Handy–Bessis bounds for the double well 0.5x¹⁰ − x⁸ − 3x⁴ − 2x²

A particle on the whole line has H = p² + V, with V = 0.5x¹⁰ − x⁸ − 3x⁴ − 2x² and ħ = 2m = 1. V has local minima of −16.6 at x ≈ ±1.48; a local maximum of 0 at x = 0. Bound the lowest level, E₀.

Bounds, including derived ones, are rounded outwards (lower ones down, upper ones up). Widths come from the printed numbers, and keep two significant digits.

The lowest state has no node, so μₜ = ∫xᵗψ dx are the moments of a positive measure. For a test function h, (H − E)h = R with
  R = −h″ + (0.5x¹⁰ − x⁸ − 3x⁴ − 2x² − E)h.
At E = E₀, ∫Rψ dx = 0. Taking h = xᵗ for even t gives
  0.5μₜ₊₁₀ − μₜ₊₈ − 3μₜ₊₄ − 2μₜ₊₂ − Eμₜ − t(t − 1)μₜ₋₂ = 0
With μ₀ = 1, in terms of E, μ₂, μ₄, μ₆ and μ₈,
  μ₁₀ = 2E + 4μ₂ + 6μ₄ + 2μ₈
  μ₁₂ = 4 + 4E + 8μ₂ + 2Eμ₂ + 16μ₄ + 6μ₆ + 4μ₈
  μ₁₄ = 8 + 8E + 40μ₂ + 4Eμ₂ + 32μ₄ + 2Eμ₄ + 16μ₆ + 14μ₈
  μ₁₆ = 16 + 28E + 104μ₂ + 8Eμ₂ + 160μ₄ + 4Eμ₄ + 32μ₆ + 2Eμ₆ + 44μ₈
  μ₁₈ = 56 + 88E + 272μ₂ + 28Eμ₂ + 440μ₄ + 8Eμ₄ + 212μ₆ + 4Eμ₆ + 120μ₈ + 2Eμ₈

Their Hankel matrix must be positive. For instance,
  μ₆μ₁₀ − μ₈² = 2Eμ₆ + 4μ₂μ₆ + 6μ₄μ₆ + 2μ₆μ₈ − μ₈² ≥ 0
  μ₈μ₁₂ − μ₁₀² = −4E² − 16Eμ₂ − 24Eμ₄ + 4μ₈ − 4Eμ₈ − 16μ₂² − 48μ₂μ₄ − 8μ₂μ₈ + 2Eμ₂μ₈ − 36μ₄² − 8μ₄μ₈ + 6μ₆μ₈ ≥ 0
Where that fails, some h has R > 0, which the integral above forbids at E₀. At E = −9,
  h = x⁸ − 8x⁶ + 19x⁴ − 13x² + 9.3
  h″ = 56x⁶ − 240x⁴ + 228x² − 26
  R = 0.5x¹⁸ − 5x¹⁶ + 17.5x¹⁴ − 28.5x¹² + 39.65x¹⁰ − 41.3x⁸ − 127x⁶ + 409.1x⁴ − 363.6x² + 109.7
R is positive, with minimum 2.9 at x ≈ ±1.42. As h > 0 too, the local energy E + R/h exceeds E, and E₀ > −9 (Barta).
At E = −4.6,
  h = x¹² − 11x¹⁰ + 40x⁸ − 49x⁶ + 16x⁴ − 42x² − 10
  h″ = 132x¹⁰ − 990x⁸ + 2240x⁶ − 1470x⁴ + 192x² − 84
  R = 0.5x²² − 6.5x²⁰ + 31x¹⁸ − 67.5x¹⁶ + 88x¹⁴ − 130.4x¹² − 78.6x¹⁰ + 1234x⁸ − 2371.4x⁶ + 1657.6x⁴ − 365.2x² + 38
R is positive, with minimum 7.3 at x ≈ ±1.15. Here h changes sign at x ≈ ±1.86. Kept only where h < 0, so that hR < 0, the test function is a trial state of energy below E, so E₀ < −4.6.
The table has the best bounds found as more moments are used, each with an exactly checked h. Diagonalization guides the search for E. The interval's width is relative to the first excitation energy, E₁ − E₀ ≈ 0.0807.

moments up to | largest parity block | E₀ | width | seconds
x¹⁰ | 3 | ≥ −16.620 | — | 0.03
x¹² | 4 | ≥ −16.620 | — | 0.03
x¹⁴ | 4 | ≥ −16.400 | — | 0.03
x¹⁶ | 5 | [−12.495, 0.848] | 170 | 0.04
x²⁰ | 6 | [−8.254, −2.830] | 67 | 0.04
x²⁴ | 7 | [−6.856, −4.951] | 24 | 0.06
x²⁸ | 8 | [−6.082, −5.527] | 6.9 | 0.06
x³² | 9 | [−5.928, −5.780] | 1.8 | 0.08
x⁴⁰ | 11 | [−5.849, −5.8398] | 0.11 | 0.1

Any positive factor may multiply both the measure and the test function, which changes the recursion. With moments up to x³², and factors scaled to the diagonalized state's size:

factor | E₀ | width
exp(−0.06x²) | [−5.938, −5.783] | 1.9
exp(−0.16x²) | [−5.953, −5.795] | 2.0
exp(−0.4x²) | [−5.970, −5.811] | 2.0
exp(−0.02x⁴) | [−5.931, −5.797] | 1.7
exp(−0.04x⁴) | [−5.928, −5.814] | 1.4
exp(−0.1x⁴) | [−5.895, −5.825] | 0.87

With the factor exp(−0.1x⁴),
  R = −h″ + 0.8x³h′ + (0.5x¹⁰ − x⁸ − 0.16x⁶ − 3x⁴ − 0.8x² − E)h
  0.5μₜ₊₁₀ − μₜ₊₈ − 0.16μₜ₊₆ − 3μₜ₊₄ + 0.8(t − 1)μₜ₊₂ − Eμₜ − t(t − 1)μₜ₋₂ = 0

moments up to | E₀ with this factor | width | seconds
x¹⁰ | ≥ −15.679 | — | 0.03
x¹² | [−13.277, 0.573] | 170 | 0.03
x¹⁴ | [−13.277, −0.891] | 150 | 0.03
x¹⁶ | [−13.072, −1.568] | 140 | 0.04
x²⁰ | [−6.729, −2.745] | 49 | 0.05
x²⁴ | [−6.723, −5.592] | 14 | 0.06
x²⁸ | [−5.911, −5.606] | 3.8 | 0.07
x³² | [−5.895, −5.825] | 0.87 | 0.09
x⁴⁰ | [−5.8454, −5.8423] | 0.038 | 0.1

E₀ is concave in the coefficient of x⁴ in V, with slope ⟨x⁴⟩. The same method gives E₀ ≥ −6.1441 at −3.1 and E₀ ≥ −5.5537 at −2.9. The chords to E₀ ≤ −5.8423 at −3 put ⟨x⁴⟩ in [2.88, 3.02], and diagonalization gives 2.95.

Let E* be the lowest level for odd states. With test functions x exp(−0.1x⁴) h,
  R = −h″ + (0.8x³ − 2x⁻¹)h′ + (0.5x¹⁰ − x⁸ − 0.16x⁶ − 3x⁴ − E)h
  0.5μₜ₊₁₀ − μₜ₊₈ − 0.16μₜ₊₆ − 3μₜ₊₄ + 0.8tμₜ₊₂ − Eμₜ − t(t + 1)μₜ₋₂ = 0
  μ₁₀ = 2E + 6μ₄ + 0.32μ₆ + 2μ₈
  μ₁₂ = 12 + 4E + 2Eμ₂ + 8.8μ₄ + 6.64μ₆ + 4.32μ₈
  μ₁₄ = (15000 + 5400E + 25000μ₂ + 2500Eμ₂ + 12200μ₄ + 1250Eμ₄ + 4364μ₆ + 9550μ₈)/625
At E = −7,
  h = x¹⁰ − 44x⁶ + 130x⁴ − 80x² + 93
  h′ = 10x⁹ − 264x⁵ + 520x³ − 160x
  h″ = 90x⁸ − 1320x⁴ + 1560x² − 160
  R = 0.5x²⁰ − x¹⁸ − 22.16x¹⁶ + 106x¹⁴ − 154.96x¹² + 244.7x¹⁰ − 791.4x⁸ + 333.12x⁶ + 2351x⁴ − 3160x² + 1131
R is positive, with minimum 6.7 at x ≈ ±1.47. Also h > 0, so E* > −7.
At E = −5,
  h = x¹² − 13x¹⁰ + 60x⁸ − 118x⁶ + 115x⁴ − 100x² − 18
  h′ = 12x¹¹ − 130x⁹ + 480x⁷ − 708x⁵ + 460x³ − 200x
  h″ = 132x¹⁰ − 1170x⁸ + 3360x⁶ − 3540x⁴ + 1380x² − 200
  R = 0.5x²² − 7.5x²⁰ + 42.84x¹⁸ − 119.92x¹⁶ + 214.5x¹⁴ − 425.12x¹² + 589.6x¹⁰ + 852.6x⁸ − 4239.12x⁶ + 5425x⁴ − 2800x² + 510
R is positive, with minimum 2.7 at x ≈ ±0.710. Here h changes sign at x ≈ ±1.89, so E* < −5.
Moments up to x⁴⁰ put E* in [−5.7649, −5.76235], and E* − E₀ in [0.07740, 0.08305].